Bounds on BeHe₂⁶⁺ (isosceles triangle with apex angle 120°, R = 1 bohr) carried over from other molecules

Two electrons move in the continuum around fixed nuclei: Be and He(2) are each a distance R from He(1), at an angle of 120°, where R = 1. In atomic units Ĥ = h₁ + h₂ + 1/r₁₂, with h = −∇²/2 − 4/r_Be − 2/r_He(1) − 2/r_He(2). Energies omit the nuclear repulsion, 4/1 + 8/1 + 8/1.732 ≈ 16.619. The point group is Cs, with Be at (0.66, 0, 0), He(1) at (−0.28, −0.33, 0) and He(2) at (−1.04, 0.33, 0). How well do certified results for other charges and sizes bound the energy E of its lowest singlet and triplet, with no new integral?

Bounds are rounded outwards (lower ones down, upper ones up), with L/κ and its weighted sum rounded down and the cost of missing charge up. Percentages come from the printed numbers.

Let another molecule have the certified lower bound L, and fit on some of these centres when enlarged κ times. Scaling gives κT − ΣZ/r + 1/r₁₂ ≥ L/κ with its charges Z, where T is the kinetic energy. From a library of solved molecules of comparable charge and size, a linear program picks some, with weights w that use no more repulsion than Ĥ has (Σw ≤ 1), and leave a share t = 1 − Σwκ ≥ 0 of T. If charges totalling z are missing once w is rounded down, they and tT are bounded like a hydrogenic atom, which costs z²/t for singlets and 5z²/(8t) for triplets. Then E is at least Σ wL/κ less that cost. Each row names a molecule, its charges and the centres that it is put on, and κ is the first two centres' distance here over that in the molecule (rounded up if irrational).

singlets of diatomics | L | κ | Z at Be | Z at He(1) | Z at He(2) | L/κ | w
Li₂⁴⁺ (3, 3) on Be, He(1) | −13.512 | 1/1.25 = 0.8 | 3 | 3 | 0 | −16.890 | 0.535
Li₂⁴⁺ (3, 3) on Be, He(2) | −11.539 | 1.732051/2 ≈ 0.86603 | 3 | 0 | 3 | −13.325 | 0.065
Be₂⁶⁺ (4, 4) on Be, He(1) | −23.854 | 1/1 = 1 | 4 | 4 | 0 | −23.854 | 0.098
C₂¹⁰⁺ (6, 6) on Be, He(2) | −44.857 | 1.732051/1.25 ≈ 1.38565 | 6 | 0 | 6 | −32.373 | 0.3
weighted sum |  | 0.99798695 | 3.992 | 1.997 | 1.995 | −21.9519 | 0.998

With z = 0.008 + 0.003 + 0.005 and t = 0.00201305, E ≥ −21.9519 − 0.1272 = −22.0791.

singlets of up to three centres | L | κ | Z at Be | Z at He(1) | Z at He(2) | L/κ | w
BeLiH⁶⁺ (4, 1, 3) on Be, He(1), He(2) | −19.264 | 1/1 = 1 | 4 | 1 | 3 | −19.264 | 0.5
BeLiH⁶⁺ (4, 3, 1) on Be, He(1), He(2) | −21.509 | 1/1 = 1 | 4 | 3 | 1 | −21.509 | 0.5
weighted sum |  | 1 | 4 | 2 | 2 | −20.3865 | 1

No charge is missing, so E ≥ −20.3865. From above, the library's best singlet trial function for this shape, that of BeHeH⁵⁺ (4, 2, 1) on Be, He(1), He(2), with κ = 1, has T ≤ 13.208, 1/r₁₂ ≤ 2.105 and Σ1/r ≥ 7.150 at Be, 2.251 at He(1) and 1.218 at He(2), so E ≤ 13.208 + (2.105 − 4·7.150 − 2·2.251 − 2·1.218) ≤ −20.225.

triplets of diatomics | L | κ | Z at Be | Z at He(1) | Z at He(2) | L/κ | w
LiHe³⁺ (3, 2) on He(1), Be | −9.062 | 1/1.5 = 2/3 | 2 | 3 | 0 | −13.593 | 0.022
Li₂⁴⁺ (3, 3) on Be, He(1) | −12.860 | 1/1.25 = 0.8 | 3 | 3 | 0 | −16.075 | 0.644
C₂¹⁰⁺ (6, 6) on Be, He(2) | −44.837 | 1.732051/1.25 ≈ 1.38565 | 6 | 0 | 6 | −32.359 | 0.31
NC¹¹⁺ (7, 6) on Be, He(2) | −54.574 | 1.732051/1 ≈ 1.73206 | 7 | 0 | 6 | −31.509 | 0.022
weighted sum |  | 149628523/150000000 | 3.99 | 1.998 | 1.992 | −21.3759 | 0.998

With z = 0.01 + 0.002 + 0.008 and t = 371477/150000000, E ≥ −21.3759 − 0.1010 = −21.4769.

triplets of up to three centres | L | κ | Z at Be | Z at He(1) | Z at He(2) | L/κ | w
He₃⁴⁺ (2, 2, 2) on Be, He(1), He(2) | −7.241 | 1/2 = 0.5 | 2 | 2 | 2 | −14.482 | 1/3
BHe₂⁷⁺ (5, 2, 2) on Be, He(1), He(2) | −25.023 | 1/0.8 = 1.25 | 5 | 2 | 2 | −20.019 | 2/3
weighted sum |  | 1 | 4 | 2 | 2 | −18.1734 | 1

No charge is missing, so E ≥ −18.1734. From above, the library's best triplet trial function for this shape, that of BHe₂⁷⁺ (5, 2, 2) on Be, He(1), He(2), with κ = 1.25, has T ≤ 17.084, 1/r₁₂ ≤ 1.072 and Σ1/r ≥ 6.217 at Be, 3.665 at He(1) and 2.379 at He(2), so E ≤ 17.084/1.25² + (1.072 − 4·6.217 − 2·3.665 − 2·2.379)/1.25 ≤ −17.773.

Solving this system directly shows the losses. In brackets is each bound's distance from the direct upper bound, relative to the ionization energy (the ion's ground energy, from a separate trial function, less this level's upper bound: −11.241 + 20.240 = 8.999 for ¹A′, −11.241 + 17.837 = 6.596 for ³A′):

spin | direct enclosure | direct, without electron repulsion | carried lower bounds | carried upper bound
singlet | [−20.2404110, −20.2403403] | −22.554 (26%) | −22.0791 (20%), −20.3865 (1.6%) | −20.225 (0.17%)
triplet | [−17.837653, −17.837342] | −18.778 (14%) | −21.4769 (55%), −18.1734 (5.1%) | −17.773 (0.98%)

The carried bounds alone put the triplet at least 2.0516 above the singlet.